Casimir inequalities for a spin-½ Heisenberg strip with four sites, one square, four pentagons and one pendant spin per cell

Each cell n ∈ ℤ has spins aₙ, bₙ, cₙ and dₙ of length ½ (ħ = 1), and

H = Σₙ [2 (aₙ·bₙ + aₙ·cₙ + cₙ·bₙ₊₁ + cₙ·dₙ) + bₙ·aₙ₊₁ + cₙ·cₙ₊₁].

Bound the ground-state energy per cell, e, in exact rationals by adding angular momenta.

Bounds and percentage ranges are rounded outwards (lower ends down, upper ends up), but a fraction's decimal after ≈ is rounded to the nearest. The gap and percentages come from the printed bounds.

Averaged over n, let x = ⟨aₙ·bₙ⟩, y = ⟨aₙ·cₙ + cₙ·bₙ₊₁⟩/2, z = ⟨bₙ·aₙ₊₁⟩, u = ⟨cₙ·dₙ⟩ and v = ⟨cₙ·cₙ₊₁⟩, so that e = 2x + 4y + z + 2u + v. A block here is two groups of spins, with one coupling inside each and one between them. The pairs in a group of total length A add up to [A(A + 1) − Σs(s + 1)]/2, and groups of lengths A ≥ B have a scalar product in [−B(A + 1), AB]. A block's lowest level, averaged over its images under the lattice's symmetries, is a linear inequality on the means, and a linear program combines these.

Single bonds give x ≥ −3/4, y ≥ −3/4, z ≥ −3/4, u ≥ −3/4 and v ≥ −3/4, so e ≥ −3/2 − 3 − 3/4 − 3/2 − 3/4 = −15/2 = −7.5.

Blocks of three spins:
- a₁·(b₁ + c₁) ≥ −½×(1 + 1), so x + y ≥ −1 (the last optimum had −3/2).
- b₁·(a₁ + a₂) ≥ −½×(1 + 1), so x + z ≥ −1 (was −3/2).
- c₁·(a₁ + b₂) ≥ −½×(1 + 1), so y ≥ −1/2 (was −3/4).
- c₁·(a₁ + d₁) ≥ −½×(1 + 1), so y + u ≥ −1 (was −3/2).
- c₁·(d₁ + c₂) ≥ −½×(1 + 1), so u + v ≥ −1 (was −3/2).
Then e = (x + y) + (x + z) + 2y + (y + u) + (u + v) ≥ −1 − 1 − 1 − 1 − 1 = −5. An optimal point is x = −1/2, y = −1/2, z = −1/2, u = −1/2, v = −1/2.

Blocks of four spins:
- c₁·(a₁ + d₁ + b₂) ≥ −½×(3/2 + 1), so 2y + u ≥ −5/4 (was −3/2).
- c₂·(c₁ + d₂ + c₃) ≥ −½×(3/2 + 1), so u + 2v ≥ −5/4 (was −3/2).
Then e = (x + y) + (x + z) + (3/2)(2y + u) + (1/2)(u + 2v) ≥ −1 − 1 − 15/8 − 5/8 = −9/2 = −4.5. An optimal point is x = −3/4, y = −1/4, z = −1/4, u = −3/4, v = −1/4. Such blocks of five or six gain nothing in x, y, z, u and v alone.

Bring in the uncoupled p = ⟨bₙ·cₙ + cₙ·aₙ₊₁⟩/2, which must cancel in the end:
- (a₁ + b₁ + c₁)² ≥ 3/4 (spin ½ or more) puts its three pairs' sum at or above (3/4 − 3×3/4)/2, so x + y + p ≥ −3/4.
- With b₁ + a₂ of length 0 or 1, −2 c₁·(b₁ + a₂) + b₁·a₂ is at least 0 − 3/4 = −3/4 or −1 + 1/4 = −3/4, so z − 4p ≥ −3/4.
Then e = (4/3)(x + y + p) + (2/3)(x + z) + (1/3)(y + u) + (7/6)(2y + u) + (1/3)(z − 4p) + (1/2)(u + 2v) ≥ −1 − 2/3 − 1/3 − 35/24 − 1/4 − 5/8 = −13/3 ≈ −4.3333. An optimal point is x = −7/12, y = −1/4, z = −5/12, u = −3/4, v = −1/4, p = 1/12.

Bring in the uncoupled q = ⟨aₙ·dₙ + dₙ·bₙ₊₁⟩/2, r = ⟨aₙ·aₙ₊₁ + bₙ·bₙ₊₁⟩/2 and t = ⟨aₙ·bₙ₊₁⟩, which must cancel in the end:
- With a₂ + b₂ of length 0 or 1, (a₂ + b₂)·(b₁ + c₁ + c₂ + a₃) + 3 a₂·b₂ is at least 0 − 9/4 = −9/4 or −3 + 3/4 = −9/4, so 3x + 2y + 2z + 2p + 2r ≥ −9/4.
- (a₁ + b₁ + a₂)² ≥ 3/4 (spin ½ or more) puts its three pairs' sum at or above (3/4 − 3×3/4)/2, so x + z + r ≥ −3/4.
- With a₁ + b₁ of length 0 or 1, −2 b₂·(a₁ + b₁) + a₁·b₁ is at least 0 − 3/4 = −3/4 or −1 + 1/4 = −3/4, so x − 2r − 2t ≥ −3/4.
- With a₁ + d₁ + b₂ of length ½ or 3/2, 3 c₁·(a₁ + d₁ + b₂) + a₁·d₁ + a₁·b₂ + d₁·b₂ is at least −9/4 − 3/4 = −3 or −15/4 + 3/4 = −3, so 6y + 3u + 2q + t ≥ −3.
- With a₁ + b₂ of length 0 or 1, −2 d₁·(a₁ + b₂) + a₁·b₂ is at least 0 − 3/4 = −3/4 or −1 + 1/4 = −3/4, so −4q + t ≥ −3/4.
Then e = (1/8)(3x + 2y + 2z + 2p + 2r) + (3/4)(x + y + p) + (1/2)(x + z + r) + (3/8)(x − 2r − 2t) + (1/2)(6y + 3u + 2q + t) + (1/4)(z − 4p) + (1/2)(u + 2v) + (1/4)(−4q + t) ≥ −9/32 − 9/16 − 3/8 − 9/32 − 3/2 − 3/16 − 5/8 − 3/16 = −4. An optimal point is x = −3/4, y = −3/20, z = −3/20, u = −3/4, v = −1/4, p = 3/20, q = 3/20, r = 3/20, t = −3/20.

All two-group blocks of up to six among nine consecutive spins (ordered a₁, b₁, c₁, d₁, a₂, …), with 21 unknowns, stay at −4. The uncoupled p, q, r and t were picked with hindsight, by trying subsets of the means in this program's certificate.

From above, take products of blocks in which two groups at full length are coupled to their least total spin. The projection theorem gives the moments, and a bond between blocks has their product. Periods of 1 and 2 cells were searched.
- Single spins, repeated every two cells: point a₁, d₁, b₂, c₂ up and b₁, c₁, a₂, d₂ down. Then x = −1/4, y = −1/4, z = 1/4, u = −1/4 and v = −1/4, so e ≤ −2.
- Pairs, repeated every cell: couple a₁ with b₁ to a singlet, so that ⟨a₁·b₁⟩ = −3/4; likewise c₁ with d₁. Then x = −3/4, y = 0, z = 0, u = −3/4 and v = 0, so e ≤ −3.
- Up to five spins: nothing lower was found.

Numerically, locally translation-invariant density matrices on 11 spins certify e ≥ −3.541 (0.8 s for the best cluster tried), and a matrix-product state of bond dimension 32 certifies e ≤ −3.530 (1 s). The gap between the rational bounds −4 and −3 is 1.00, about 28% of |e| ≈ 3.530. By the numerical bounds, the rational lower bound's own error is 45 to 47% of that gap.

The matrix-product state has x = −0.6382, y = −0.2375, z = 0.0054, u = −0.5878, v = −0.1342, p = 0.1602, q = 0.1673, r = −0.0162 and t = 0.0254 (uncertified). Its excess over −4 is the sum of each inequality's slack times its multiplier:

inequality | slack | multiplier | product
3x + 2y + 2z + 2p + 2r ≥ −9/4 | 0.1592 | 1/8 | 0.0199
x + y + p ≥ −3/4 | 0.0345 | 3/4 | 0.0259
x + z + r ≥ −3/4 | 0.1010 | 1/2 | 0.0505
x − 2r − 2t ≥ −3/4 | 0.0934 | 3/8 | 0.0350
6y + 3u + 2q + t ≥ −3 | 0.1716 | 1/2 | 0.0858
z − 4p ≥ −3/4 | 0.1146 | 1/4 | 0.0287
u + 2v ≥ −5/4 | 0.3938 | 1/2 | 0.1969
−4q + t ≥ −3/4 | 0.1062 | 1/4 | 0.0266

These products, from the rounded means, add up to 0.4693.

With coupling J on the z and v bonds, e = 2x + 4y + Jz + 2u + Jv. Keep to coupled pairs. Other blocks then matter too:
- a₂·(b₁ + b₂ + c₂) ≥ −½×(3/2 + 1), so x + y + z ≥ −5/4.
- a₂·(b₁ + c₂) ≥ −½×(1 + 1), so y + z ≥ −1.
- c₂·(c₁ + c₃) ≥ −½×(1 + 1), so v ≥ −1/2.

J | optimal x, y, z, u, v | e ≥
0 to 2 | −3/4, −1/4, −1/4, −3/4, −1/4 | −4 − (1/2)J
2 to 4 | −1/4, −1/4, −3/4, −3/4, −1/4 | −3 − J
4 to 8 | −1/4, −1/4, −3/4, −1/4, −1/2 | −2 − (5/4)J